A particle on a graph of eight sites and ten bonds with three leads

A particle hops with amplitude −1 along the bonds 1–2, 1–3, 1–4, 2–5, 3–4, 3–6, 4–7, 5–6, 5–7, 5–8, and along semi-infinite chains: one at site 3 and two at site 6. The graph's sites have energies ε, and the chains' sites 0. Is the bottom of the spectrum, E₀, a bound state below the band edge −2?
  (a) ε = (3, 1, 1, 1, 1, 1, 3, 0)
  (b) ε = (1, 3, 0, 3, 0, 2, 3, 1)
  (c) ε = (0, 0, 0, 0, 0, 0, 0, 0)
  (d) ε = (0, 1, 0, 0, 0, 1, 1, 0)

Bounds are rounded outwards (lower ones down, upper ones up). Percentages come from the rounded numbers as printed.

(a) No hopping is positive, so for any positive ψ, H minus the ratios Hψ/ψ is a sum of squares. The least ratio is therefore a lower bound, even if ψ is not normalizable. Let ψ change by a factor x with each step out along a chain, where the ratio is then −x − 1/x. With x = 9/11 and ψ = (7, 7, 18, 10, 14, 23, 5, 7), Hψ on the graph is
  21 − 7 − 18 − 10 = −14, 7 − 7 − 14 = −14, 18 − 7 − 10 − 23 − 162/11 = −404/11, 10 − 7 − 18 − 5 = −20, 14 − 7 − 23 − 5 − 7 = −28, 23 − 18 − 14 − 414/11 = −513/11, 15 − 10 − 14 = −9, −14
The least ratio is −202/99 there and −202/99 outside, so E₀ ≥ −202/99 ≥ −2.0405.

For an upper bound, take x = 5/6 and ψ = (2, 2, 5, 3, 4, 7, 1, 2). A chain at site i has the amplitudes ψᵢx, ψᵢx², …, which add ψᵢ²x²/(1 − x²) to the squared norm and −2ψᵢ²x/(1 − x²) to the energy. Over the chains Σψᵢ² = 123, so ⟨H⟩ = [−2(4 + 10 + 6 + 8 + 15 + 35 + 3 + 28 + 4 + 8) + 12 + 4 + 25 + 9 + 16 + 49 + 3 − 123·(60/11)]/[112 + 123·(25/11)] = −8744/4307 ≤ −2.0301. As that is below −2, the particle binds.

Hence −2.0405 ≤ E₀ ≤ −2.0301, a gap of 35% of the trial state's binding energy (2.0301 − 2 = 0.0301). Numerically (uncertified) E₀ ≈ −2.0335, so the lower bound has 67% of the slack.

(b) With x = 7/10 and ψ = (15, 7, 30, 10, 18, 18, 6, 6), Hψ is
  15 − 7 − 30 − 10 = −32, 21 − 15 − 18 = −12, −15 − 10 − 18 − 21 = −64, 30 − 15 − 30 − 6 = −21, −7 − 18 − 6 − 6 = −37, 36 − 30 − 18 − 126/5 = −186/5, 18 − 10 − 18 = −10, 6 − 18 = −12
The least ratio is −32/15 there and −149/70 outside, so E₀ ≥ −32/15 ≥ −2.1334.

For an upper bound, take x = 5/7 and ψ = (3, 1, 6, 2, 3, 3, 1, 1). Over the chains Σψᵢ² = 54, so ⟨H⟩ = [−2(3 + 18 + 6 + 3 + 12 + 18 + 2 + 9 + 3 + 3) + 9 + 3 + 12 + 18 + 3 + 1 − 54·(35/12)]/[70 + 54·(25/24)] = −1062/505 ≤ −2.1029. As that is below −2, the particle binds.

Hence −2.1334 ≤ E₀ ≤ −2.1029, a gap of 30% of the trial state's binding energy (2.1029 − 2 = 0.1029). Numerically E₀ ≈ −2.1077, so the lower bound has 84% of the slack.

(c) With x = 2/5 and ψ = (22, 15, 27, 22, 21, 23, 15, 8), Hψ is
  −15 − 27 − 22 = −64, −22 − 21 = −43, −22 − 22 − 23 − 54/5 = −389/5, −22 − 27 − 15 = −64, −15 − 23 − 15 − 8 = −61, −27 − 21 − 92/5 = −332/5, −22 − 21 = −43, −21
The least ratio is −32/11 there and −29/10 outside, so E₀ ≥ −32/11 ≥ −2.9091.

For an upper bound, take x = 2/5 and ψ = (6, 4, 7, 6, 5, 6, 4, 2). Over the chains Σψᵢ² = 121, so ⟨H⟩ = [−2(24 + 42 + 36 + 20 + 42 + 42 + 24 + 30 + 20 + 10) − 121·(20/21)]/[218 + 121·(4/21)] = −7300/2531 ≤ −2.8842. As that is below −2, the particle binds.

Hence −2.9091 ≤ E₀ ≤ −2.8842, a gap of 2.8% of the trial state's binding energy (2.8842 − 2 = 0.8842). Numerically E₀ ≈ −2.8886, so the lower bound has 82% of the slack.

(d) With x = 4/9 and ψ = (20, 10, 24, 20, 15, 14, 10, 6), Hψ is
  −10 − 24 − 20 = −54, 10 − 20 − 15 = −25, −20 − 20 − 14 − 32/3 = −194/3, −20 − 24 − 10 = −54, −10 − 14 − 10 − 6 = −40, 14 − 24 − 15 − 112/9 = −337/9, 10 − 20 − 15 = −25, −15
The least ratio is −27/10 there and −97/36 outside, so E₀ ≥ −27/10 = −2.7.

For an upper bound, take x = 4/9 and ψ = (4, 2, 5, 4, 3, 3, 2, 1). Over the chains Σψᵢ² = 43, so ⟨H⟩ = [−2(8 + 20 + 16 + 6 + 20 + 15 + 8 + 9 + 6 + 3) + 4 + 9 + 4 − 43·(72/65)]/[84 + 43·(16/65)] ≤ −2.6709. As that is below −2, the particle binds.

Hence −2.7 ≤ E₀ ≤ −2.6709, a gap of 4.3% of the trial state's binding energy (2.6709 − 2 = 0.6709). Numerically E₀ ≈ −2.6733, so the lower bound has 92% of the slack.